Eight impenetrable particles of unequal masses

Point particles of masses 1, 2, 4, 2, 1, 6, 2 and 3 keep that order in a hard box of length 1. H = −Σ(1/mᵢ)∂ᵢ², and ψ vanishes at every contact, so this is a billiard in an 8-simplex. Bound its ground energy E, in units of π².

Bounds are rounded outwards (lower ones down, upper ones up). Percentages come from the printed bounds.

Equal masses m are free fermions with E = 204/m, and adding mass lowers E, so 34 ≤ E ≤ 204.

Let s₀, …, s₈ be the gaps. Their product φ is positive, and its local energy Hφ/φ, whose minimum is a lower bound (Barta), is 2/(s₀s₁) + 1/(s₁s₂) + 1/(2s₂s₃) + 1/(s₃s₄) + 2/(s₄s₅) + 1/(3s₅s₆) + 1/(s₆s₇) + 2/(3s₇s₈). Apply AM–GM with the weights (8, 4, 3, 4, 7, 2, 5, 5)/38. The resulting monomial is least at s = (8, 12, 7, 7, 11, 9, 7, 10, 5)/76, so π²E ≥ 8×38³/(5⁵·7²⁸·8²⁴·9⁹·10¹⁵·11¹¹·12¹⁷·15⁵)^(1/38), or E ≥ 63.58.

Dropping the kinetic energy of every (k + 1)-th particle turns it into a wall that may stand anywhere. A block between walls costs e/length², and by Hölder the blocks together cost at least (Σ∛e)³. Unequal blocks are triangles and tetrahedra, certified by finite elements. Their e and all cube roots are rounded down.

k | frozen particles | blocks' masses and e | cost
1 | 1, 3, 5, 7 | (2) 1/2; (2) 1/2; (6) 1/6; (3) 1/3 | (0.793 + 0.793 + 0.550 + 0.693)³ ≥ 22.64
1 | 2, 4, 6, 8 | (1) 1; (4) 1/4; (1) 1; (2) 1/2 | (1 + 0.629 + 1 + 0.793)³ ≥ 40.07
2 | 1, 4, 7 | (2, 4) 1.821; (1, 6) 2.475; (3) 1/3 | (1.221 + 1.352 + 0.693)³ ≥ 34.83
2 | 2, 5, 8 | (1) 1; (4, 2) 1.821; (6, 2) 1.555 | (1 + 1.221 + 1.158)³ ≥ 38.58
2 | 3, 6 | (1, 2) 3.643; (2, 1) 3.643; (2, 3) 2.062 | (1.538 + 1.538 + 1.272)³ ≥ 82.19
3 | 1, 5 | (2, 4, 2) 5.861; (6, 2, 3) 4.358 | (1.802 + 1.633)³ ≥ 40.53
3 | 2, 6 | (1) 1; (4, 2, 1) 7.518; (2, 3) 2.062 | (1 + 1.958 + 1.272)³ ≥ 75.68
3 | 3, 7 | (1, 2) 3.643; (2, 1, 6) 6.729; (3) 1/3 | (1.538 + 1.887 + 0.693)³ ≥ 69.83
3 | 4, 8 | (1, 2, 4) 7.518; (1, 6, 2) 7.398 | (1.958 + 1.948)³ ≥ 59.59

Each particle moves in k of its k + 1 rows, so E ≥ 22.64 + 40.07 ≥ 62.71, E ≥ (34.83 + 38.58 + 82.19)/2 ≥ 77.80 and E ≥ (40.53 + 75.68 + 69.83 + 59.59)/3 ≥ 81.87. From above, try Πsᵃ, with a power a for each gap.

gap | adjacent Σ1/m | a | Σ(1/m)/(2a − 1) | mean s
s₀ | 1 | 3/2 | 1/2 | 4/34.5 = 0.116
s₁ | 1 + 1/2 = 3/2 | 7/4 | 3/5 | 4.5/34.5 = 0.130
s₂ | 1/2 + 1/4 = 3/4 | 5/4 | 1/2 | 3.5/34.5 = 0.101
s₃ | 1/4 + 1/2 = 3/4 | 5/4 | 1/2 | 3.5/34.5 = 0.101
s₄ | 1/2 + 1 = 3/2 | 7/4 | 3/5 | 4.5/34.5 = 0.130
s₅ | 1 + 1/6 = 7/6 | 3/2 | 7/12 | 4/34.5 = 0.116
s₆ | 1/6 + 1/2 = 2/3 | 5/4 | 4/9 | 3.5/34.5 = 0.101
s₇ | 1/2 + 1/3 = 5/6 | 3/2 | 5/12 | 4/34.5 = 0.116
s₈ | 1/3 | 1 | 1/3 | 3/34.5 = 0.087

With Σ(2a + 1) = 34.5 and the fourth column's sum, Dirichlet's integral gives π²E ≤ 33.5×32.5×(403/90)/4. A polynomial factor improves on it:

degree | terms | E ≤ | excess over 82.19 | time
0 | 1 | 123.5 | 50% | 8 ms
1 | 9 | 122.8 | 49% | 5 ms
2 | 45 | 112.4 | 37% | 7 ms
3 | 165 | 109.9 | 34% | 30 ms

So 82.19 ≤ E ≤ 109.9, where the lower bound is the cost of freezing particles 3 and 6, since each row is a bound by itself. The last trial state has the mean gaps (0.114, 0.132, 0.105, 0.106, 0.133, 0.121, 0.100, 0.108, 0.081).